Two-sided bounds for a Dirac particle in the Yukawa potential

In the continuum in three dimensions (ħ = c = 1, unit mass), the radial Dirac equations are G′ + κG/r = (1 + E − V)F and F′ − κF/r = (1 − E + V)G, with V = −0.6e^(−0.06r)/r. The less singular solution is taken at r = 0. Bound the lowest level above −1 for κ = −1 (1s1/2), κ = −2 (2p3/2) and κ = 1 (2p1/2). Errors are relative to the binding energy 1 − E.

Bounds are rounded outwards (lower ones down, upper ones up). Errors come from the printed numbers.

Eliminating F shows that Q = ∫[(G′ + κG/r)²/(1 + E − V) + (1 − E + V)G²] dr vanishes on an eigenfunction. Its denominator is positive for E > −1, as V ≤ 0. Completing the square with any guess y(r) for −F/G gives Q ≥ ∫(1 + y²)(L − E)G² dr, where L = V + (1 − y² + y′ − 2κy/r)/(1 + y²). So E ≥ inf L. Since Q falls as E rises, any G with Q < 0 at a trial energy under 1 puts a level below it (Talman's minimax). Averages are taken in G². From a simple start, and with coefficients from convex optimization, each step adds the term that does best and can be rounded and proved in interval arithmetic, with near ties going to the shorter formula. A few of the others, picked by rank, are compared with it, using unrounded and uncertified optima. The tables give L at a few radii, the lower bound's error, and the time to round and prove it. Errors are measured from the middle of a validated node count's interval.

Take κ = −1 (1s1/2). As V ≥ −0.6/r, E ≥ √(1 − 0.6²) ≥ 0.800 (20%).
1. With y = 1/3, L = V + (8/9 + 2/(3r))/(10/9) ≥ 0.8, tightest at r = ∞.
2. Adding r/(10 + r) removes 95% of the error. That gain would be 99% as large with e^(−0.1r) and 19% with r/√(0.04 + r²). With y = 0.336 − 0.034r/(10 + r), y′ + 2y/r = 0.672/r − 0.068(15 + r)/(10 + r)² and L ≥ 0.8321, tightest at r ≈ 1.2.
3. Adding e^(−0.2r) removes 99% of the error. That gain would be 99.7% as large with r e^(−0.1r) and 34% with r/√(100 + r²). With y = 0.36 − 0.064r/(10 + r) − 0.026585e^(−0.2r), y′ + 2y/r = 0.72/r − 0.128(15 + r)/(10 + r)² + 0.005317(r − 10)e^(−0.2r)/r and L ≥ 0.833762, tightest at r ≈ 0.80 and 3.6.
4. Adding r/√(25 + r²) removes 87% of the error. That gain would be 85% as large with r/(4 + r²) and 40% with r e^(−0.2r). With y = 0.3638 − 0.0636r/(10 + r) − 0.030466e^(−0.2r) − 0.003425r/√(25 + r²), y′ + 2y/r = 0.7276/r − 0.1272(15 + r)/(10 + r)² + 0.0060932(r − 10)e^(−0.2r)/r − 0.003425(75 + 2r²)/(25 + r²)^(3/2) and L ≥ 0.8337816, tightest at r ≈ 0.26 and 1.3.
A node count gives 0.83378449 < E < 0.83378451.
step | L(0.3) | L(0.89) | L(1.9) | L(3.5) | L(7) | error | time
1 | 0.836 | 0.835 | 0.834 | 0.832 | 0.829 | 20% | 10 ms
2 | 0.8390 | 0.8324 | 0.8327 | 0.8348 | 0.8381 | 1.0% | 90 ms
3 | 0.833883 | 0.833764 | 0.833781 | 0.833763 | 0.833991 | 0.014% | 0.2 s
4 | 0.8337817 | 0.8337819 | 0.8337825 | 0.8337828 | 0.8338655 | 0.0017% | 0.4 s
G = r e^(−0.71r) has ⟨V⟩ = −1073733/2738000 ≈ −0.392160 and ⟨0.71²/(1.8384 − V)⟩ ≈ 0.230490, whose sum is below −0.1616, so E ≤ 0.8384 (2.8%). G = r^0.8 e^(−0.596r) has ⟨V⟩ ≈ −0.413221210 and ⟨(0.2/r + 0.596)²/(1.833786 − V)⟩ ≈ 0.247006769, whose sum is below −0.166214, so E ≤ 0.833786 (0.00090%). The Schrödinger equation gives about 0.8535, rest mass included, which these bounds exclude even without the node count.

Take κ = −2 (2p3/2). As V ≥ −0.6/r, E ≥ √(1 − (0.6/2)²) ≥ 0.9539 (162%).
1. With y = 0.154, L = V + (0.976284 + 0.616/r)/1.023716 ≥ 0.9536, tightest at r = ∞.
2. Adding 1/(20 + r) removes 98% of the error. That gain would be 98% as large with e^(−0.05r). With y = 0.0947 + 1.33/(20 + r), y′ + 4y/r = 0.3788/r + 1.33(80 + 3r)/(r(20 + r)²) and L ≥ 0.98185, tightest at r ≈ 6.3 and 160.
3. Adding e^(−0.1r) removes 96% of the error. That gain would be 99% as large with r e^(−0.05r). With y = 0.077 + 2.31/(20 + r) − 0.03821e^(−0.1r), y′ + 4y/r = 0.308/r + 2.31(80 + 3r)/(r(20 + r)²) + 0.003821(r − 40)e^(−0.1r)/r and L ≥ 0.98241, tightest at r ≈ 4.2 and 13.
A node count gives 0.9824316 < E < 0.9824317.
step | L(2) | L(4.7) | L(8.2) | L(13) | L(20) | error | time
1 | 0.9885 | 0.9854 | 0.9823 | 0.9788 | 0.9747 | 164% | 20 ms
2 | 0.98724 | 0.98209 | 0.98200 | 0.98264 | 0.98311 | 3.3% | 0.1 s
3 | 0.982632 | 0.982413 | 0.982426 | 0.982411 | 0.982514 | 0.12% | 0.2 s
G = r² e^(−0.29r) has ⟨V⟩ ≈ −0.0586829 and ⟨0.29²/(1.98254 − V)⟩ ≈ 0.0412219, whose sum is below −0.01746, so E ≤ 0.98254 (0.62%). G = r^1.81 e^(−0.262r) has ⟨V⟩ ≈ −0.05865955 and ⟨(0.19/r + 0.262)²/(1.982446 − V)⟩ ≈ 0.04110480, whose sum is below −0.017554, so E ≤ 0.982446 (0.082%).

Take κ = 1 (2p1/2).
1. With y = −0.01 − e^(−0.5r), y′ − 2y/r = 0.02/r + (2/r + 0.5)e^(−0.5r) and L ≥ 0.9669, tightest at r ≈ 6.8.
2. Adding 1/(1 + r) removes 62% of the error. That gain would be 73% as large with r/(0.04 + r²). With y = 0.114 − 0.3e^(−0.5r) − 1.143/(1 + r), y′ − 2y/r = −0.228/r + 0.15(4 + r)e^(−0.5r)/r + 1.143(2 + 3r)/(r(1 + r)²) and L ≥ 0.9739, tightest at r ≈ 2.2, 6.5 and ∞.
3. Adding r/(25 + r²) removes 85% of the error. That gain would be 99.6% as large with 1/(5 + r). With y = 0.1066 + 1.5e^(−0.5r) − 3.938/(1 + r) + 3.12r/(25 + r²), y′ − 2y/r = −0.2132/r + (−3/r − 0.75)e^(−0.5r) + 3.938(2 + 3r)/(r(1 + r)²) − 3.12(25 + 3r²)/(25 + r²)² and L ≥ 0.97749, tightest at r ≈ 5.8, 14 and ∞.
A node count gives 0.9781076 < E < 0.9781077.
step | L(1) | L(3.8) | L(6.9) | L(11) | L(20) | error | time
1 | 0.9973 | 0.9795 | 0.9670 | 0.9760 | 0.9918 | 51% | 60 ms
2 | 1.0296 | 0.9753 | 0.9740 | 0.9766 | 0.9805 | 19% | 0.2 s
3 | 0.97776 | 0.97857 | 0.97763 | 0.97770 | 0.97814 | 2.8% | 0.4 s
G = r² e^(−0.33r) has ⟨V⟩ = −161051/2304000 ≈ −0.069901 and ⟨(3/r − 0.33)²/(1.9792 − V)⟩ ≈ 0.049021, whose sum is below −0.0208, so E ≤ 0.9792 (5.0%). G = r^1.49 e^(−0.258r) has ⟨V⟩ ≈ −0.07485517 and ⟨(2.49/r − 0.258)²/(1.978168 − V)⟩ ≈ 0.05302247, whose sum is below −0.021832, so E ≤ 0.978168 (0.28%).

Without the node counts, the best bounds above put E(−2) − E(−1) between 0.148624 and 0.148665, and E(1) − E(−2) between −0.00496 and −0.00424, which fixes the sign of this spin–orbit splitting.